The spin of six strongly repelling electrons on a seven-site cluster with nine bonds

The seven sites have one orbital each, and the nine bonds are 1–2–3–4–5–6, 1–4, 1–7, 3–6 and 3–7. The Hamiltonian is H = −t Σ hᵢⱼ + U Σ nᵢ↑nᵢ↓, where hᵢⱼ = Σσ (c†ᵢσ cⱼσ + h.c.) hops along a bond. Here t = 1, so energies are in units of t.

This finite Hubbard model holds six electrons, and E(S) is its lowest energy with total spin S. Which spin does the ground state have at large U, and from which U on can that be proved?

Each U that suffices for the proof is rounded up, as are bounds marked ≤, and any U up to which a trial state wins is rounded down. Ratios and percentages come from the printed numbers.

The one-electron levels are ±2.72375, ±1.17761, ±0.44090 and 0. The fully polarized state fills the lowest six, for an energy of −2.7238 at any U. There is one hole, and the product of the matrix elements −t is positive around every loop, so Nagaoka's theorem puts that state among the lowest at U = ∞. Let T be the hopping, P project on states with no doubly occupied site, and Q = 1 − P. At U = ∞ only PTP is left.

S | multiplets in P | in Q | lowest of T | lowest of PTP
0 | 35 | 455 | −8.6845 | −2.5145
1 | 63 | 525 | −8.2436 | −2.6477
2 | 35 | 105 | −6.6251 | −2.6846
3 | 7 | 0 | −2.7238 | −2.7238

The septet wins at U = ∞, and since that state feels no repulsion, its energy E* ≈ −2.7238 is an upper bound at every U. For another spin, let γ be the height of PTP above E*, and κ the depth of T below E*, so that Q(H − E*)Q ≥ U − κ. With B = QTP, the Schur complement shows that this spin lies above E* once U > κ + ‖B(PTP − E*)⁻¹B†‖, and more crudely once U > κ + ‖B‖²/γ. For S = 1 the crude value is about 5.5198 + 19.533/0.0761. Keeping all of QHQ gives the exact U at which the spin passes E*. Each value is rounded up and verified (0.4 s in all), and covers every larger U.

S | κ | γ | ‖B‖² | U that suffices: crude | with the resolvent | with all of QHQ
0 | 5.9607 | 0.2093 | 22.577 | 114 | 46.2 | 39.3
1 | 5.5198 | 0.0761 | 19.533 | 263 | 76 | 69.6
2 | 3.9013 | 0.0392 | 13.372 | 346 | 71.1 | 66.2

So the ground state is a septet for every U ≥ 69.6. The crude test asks for 5.0 times that, and the resolvent for 1.09 times. The limit is set by S = 1, although S = 2 comes closer at U = ∞. Trial states show where full polarization fails. Moving the top electron to the lowest orbital with its spin reversed gains 3.9014, and costs U times the double occupancy Σ⟨nᵢ↑⟩⟨nᵢ↓⟩ = 0.667×0.167 + 2×0.781×0.114 + 0.736×0.263 + 0.783×0.190 + 0.597×0.070 + 0.655×0.082 ≈ 0.727. A Gutzwiller factor g on the doubly occupied amplitudes trades one for the other.

g | ⟨T⟩ − E* ≤ | double occupancy ≤ | beats E* for U <
1 | −3.9013 | 0.72730 | 5.36
0.7 | −3.7220 | 0.56651 | 6.57
0.5 | −3.2118 | 0.40004 | 8.02
0.3 | −2.0848 | 0.19357 | 10.77
0.2 | −1.2428 | 0.09640 | 12.89
0.1 | −0.2744 | 0.02598 | 10.56
0.05 | 0.2201 | 0.00663 | never

The best state with one reversed spin beats E* up to U = 66.1, and one with S = 1 up to 69.5. The threshold for full polarization therefore lies between 69.5 and 69.6. The table's best Gutzwiller state gets to 19% of the latter. Uncertified values of E(S) − E*, for the spins that depend on U, are:

U | S = 0 | S = 1 | S = 2
2 | −3.733 | −3.654 | −2.615
5 | −2.028 | −2.007 | −1.408
10 | −0.912 | −0.898 | −0.631
20 | −0.282 | −0.311 | −0.227
50 | 0.046 | −0.034 | −0.018
100 | 0.129 | 0.024 | 0.014
200 | 0.169 | 0.051 | 0.027

Other electron numbers N < 7 go the same way.

N | E* | other S | κ | γ | ‖B‖² | U with the resolvent | with all of QHQ
2 | −4.5180 (S = 0) | 1 | −0.6166 | 0.6166 | 0.00 | 0 | 0
3 | −5.1231 (S = 1/2) | 3/2 | −0.7808 | 0.7808 | 0.00 | 0 | 0
4 | −4.9504 (S = 0) | 1 | 2.1156 | 0.0945 | 14.19 | 69.3 | 64.5
4 | the same | 2 | −0.6081 | 0.6081 | 0.00 | 0 | 0
5 | −4.0648 (S = 3/2) | 1/2 | 4.1788 | 0.0554 | 19.17 | 139 | 134
5 | the same | 5/2 | −0.1634 | 0.1634 | 0.00 | 0 | 0